Choosing moments to bound the energy of the anion of cyclooctatetraene in the Pariser–Parr–Pople model

The neutral parent is C₈H₈, with the SMILES C1=CC=CC=CC=C1. Its eight carbons, numbered in that order, have one π orbital each, and the eight bonds are 1–2–…–8 and 1–8. The Hamiltonian is H = −t Σ hᵢⱼ + U Σ nᵢ↑nᵢ↓ + Σ Vᵢⱼ(nᵢ − 1)(nⱼ − 1), where hᵢⱼ = Σσ (c†ᵢσ cⱼσ + h.c.) hops along a bond. Here t = 2.4 eV and U = 11.26 eV. The geometry is idealized as flat, with bonds of 1.4 Å and regular rings. The last sum has each pair of atoms once. At r Å apart, Vᵢⱼ is Ohno's form U/√(1 + (Ur/14.4)²) rounded to 0.01 eV, which at the shortest distances gives 7.59 eV at 1.40 Å, 4.99 eV at 2.59 Å and 3.98 eV at 3.38 Å.

E₀ is the lowest energy of this finite lattice model with nine π electrons. Which of 10 families of constraints raise a lower bound on it most cheaply?

Bounds are rounded outwards (lower ones down, upper ones up), and in the table of candidates, shares between 1.5% and 2% are rounded down. Unless stated otherwise, gaps and percentages come from the printed numbers.

The Hückel levels are ±4.800, ±3.394 (twice) and 0 (twice) eV, so nine free electrons leave an open shell, with three in the two orbitals at 0 eV, at a total of −23.18 eV. With the interaction, the best determinant found gives E₀ ≤ −6.491 eV, and a Lanczos vector of spin 1/2 over 3920 determinants gives E₀ ≤ −7.497 eV. Their difference, 1.006 eV, serves as the correlation energy.

A ground state chosen with total Sᶻ = ½ makes the matrix ⟨A†B⟩ positive semidefinite for A, B in any list of operators, and has ⟨A†(Σnᵢ − 9)⟩ = ⟨A†(Sᶻ − ½)⟩ = 0, so the least ⟨H⟩ under these conditions is a lower bound. The first list has 1, cᵢσ, nᵢ, nᵢ↑nᵢ↓, cᵢ↑cᵢ↓, the spins Sᵢ and their adjoints. Averaging over the 16 permutations of the atoms that preserve H leaves 43 unknown moments, and the bound is −13.744 eV. No state has the optimal moments found. They make atom 1 empty, single and double with probabilities p₀ = 0.000, p₁ = 0.875 and p₂ = 0.125, for which Cauchy–Schwarz limits √(⟨h₁₂⟩² + ⟨h₁₈⟩²) to √(8p₁)(√p₀ + √p₂) = 0.94, yet they have √(1.207² + 1.207²) = 1.71.

At atom 1 the equations of motion are
  [c₁↑, H] = −2.4c₂↑ − 2.4c₈↑ + 11.26n₁↓c₁↑ + φc₁↑,
  [n₁↓c₁↑, H] = 11.26n₁↓c₁↑ + φn₁↓c₁↑ − 2.4(n₁↓c₂↑ − S⁻₁c₂↓ + c†₂↓c₁↑c₁↓) − 2.4(n₁↓c₈↑ − S⁻₁c₈↓ + c†₈↓c₁↑c₁↓),
where φ = 7.59(n₂ − 1) + 7.59(n₈ − 1) + 4.99(n₃ − 1) + 4.99(n₇ − 1) + … is the potential of the other atoms.
They suggest some of these 10 candidates, each taken together with adjoints, spin-rotated images and i ↔ j:
- Hubbard operators: nᵢ↓cᵢ↑ on the 8 atoms
- bond hops: c†ᵢσ cⱼσ′ on the 8 bonds
- bond pairs: cᵢσ cⱼσ′ on the 8 bonds
- spin-dressed electrons: Sᶻᵢcⱼ↑ + S⁻ᵢcⱼ↓ on the 8 bonds
- charge-dressed electrons: nᵢcⱼ↑ on the 8 bonds
- spin twists: Sᵢ×Sⱼ on the 8 bonds
- assisted hops: Σσ (nᵢ,−σ − ½)c†ᵢσ cⱼσ on the 8 bonds
- distant spin dressings: Sᶻᵢcₖ↑ + S⁻ᵢcₖ↓ on the 8 pairs i, k two bonds apart
- distant pair dressings: c†ₖ↓cᵢ↑cᵢ↓ on the 8 pairs i, k two bonds apart
- three-site operators: the spin-½ parts of c†cc, one factor per atom, on the 8 connected triples

Each round tries every candidate left. The table gives the share of the remaining gap that it closes, and in brackets the moments that it adds. Of those that close at least 2% and a third of the round's largest share, the best per added moment is kept. A row ends when its family is kept. We stop after six rounds. Figures for sets whose bounds aren't printed use unrounded values.

candidate | round 1 | round 2 | round 3 | round 4 | round 5 | round 6
Hubbard operators | 35% (16)
bond hops | 74% (58) | 61% (56) | 28% (52)
bond pairs | 23% (27) | 1% (25) | 0% (23) | 4% (20) | 0.1% (20) | 4% (10)
spin-dressed electrons | 0% (39) | 4% (47) | 11% (68) | 15% (63)
charge-dressed electrons | 20% (38) | 55% (46)
spin twists | 0% (12) | 0% (12) | 0% (12) | 1% (27) | 1% (23) | 1% (20)
assisted hops | 19% (46) | 6% (41) | 1% (39) | 12% (59) | 5% (57) | 4% (48)
distant spin dressings | 0% (39) | 6% (47) | 11% (73) | 15% (69) | 10% (89) | 12% (153)
distant pair dressings | 1.5% (35) | 10% (45) | 3% (69) | 5% (69) | 5% (90) | 4% (144)
three-site operators | 0% (187) | 1% (221) | 14% (288) | 26% (264) | 42% (310)

round | added | moments | largest block | seconds for the kept set | E₀ ≥ | gap/correlation energy
1 | Hubbard operators | 59 | 6 | 0.1 | −11.565 | 404%
2 | charge-dressed electrons | 105 | 8 | 0.2 | −9.337 | 183%
3 | bond hops | 157 | 14 | 0.4 | −8.829 | 132%
4 | spin-dressed electrons | 220 | 14 | 0.7 | −8.625 | 112%
5 | three-site operators | 530 | 24 | 6.4 | −8.155 | 65%
6 | bond pairs | 540 | 24 | 6.0 | −8.127 | 63%

The distant pair dressings work together with the Hubbard operators: they raise the bound by 0.097 eV in round 1, but by 0.413 eV in round 2. Once the charge-dressed electrons are in, the gain from bond hops falls from 2.492 eV to 0.508 eV. Leaving one family out of the final set multiplies its gap by 1.26 (Hubbard operators), 1.38 (charge-dressed electrons), 1.67 (bond hops), 1.53 (spin-dressed electrons), 1.79 (three-site operators) and 1.04 (bond pairs).

Here are some uncertified moments of the optima found, beside the symmetry-averaged trial state's. Spin correlations are left out where the energy needn't fix them yet.

moment | round 1 | round 2 | round 6 | trial state
⟨n₁↑n₁↓⟩ | 0.247 | 0.236 | 0.256 | 0.269
⟨h₁₂⟩ | 1.186 | 1.161 | 1.156 | 1.159
⟨S₁·S₂⟩ | – | – | −0.197 | −0.179

The mean occupations per one-electron orbital, each rounded on its own, are:

level | round 1 | round 2 | round 6 | trial state
−4.800 | 2.000 | 1.987 | 1.974 | 1.983
−3.394 | 1.997 | 1.982 | 1.975 | 1.964
0.000 | 1.450 | 1.425 | 1.445 | 1.461
3.394 | 0.045 | 0.088 | 0.074 | 0.070
4.800 | 0.015 | 0.023 | 0.039 | 0.027

With the multipliers checked in interval arithmetic, the families kept give −8.127 ≤ E₀ ≤ −7.497 eV. For the plain Hubbard model on the same graph, in units of t, here is the bracket with the first list and Hubbard operators, and the share of it that one more family closes.

model | Hubbard, U = 1t | Hubbard, U = 2t | Hubbard, U = 4t
E₀ ≤ | −7.286 | −5.168 | −1.597
E₀ ≥ | −7.521 | −5.718 | −2.626
bond hops | 0% | 2% | 5%
bond pairs | 0% | 0% | 0%
spin-dressed electrons | 44% | 47% | 48%
charge-dressed electrons | 13% | 13% | 14%
spin twists | 0% | 0% | 0%
assisted hops | 0% | 0% | 1%
distant spin dressings | 57% | 44% | 31%
distant pair dressings | 18% | 9% | 4%
three-site operators | 7% | 7% | 6%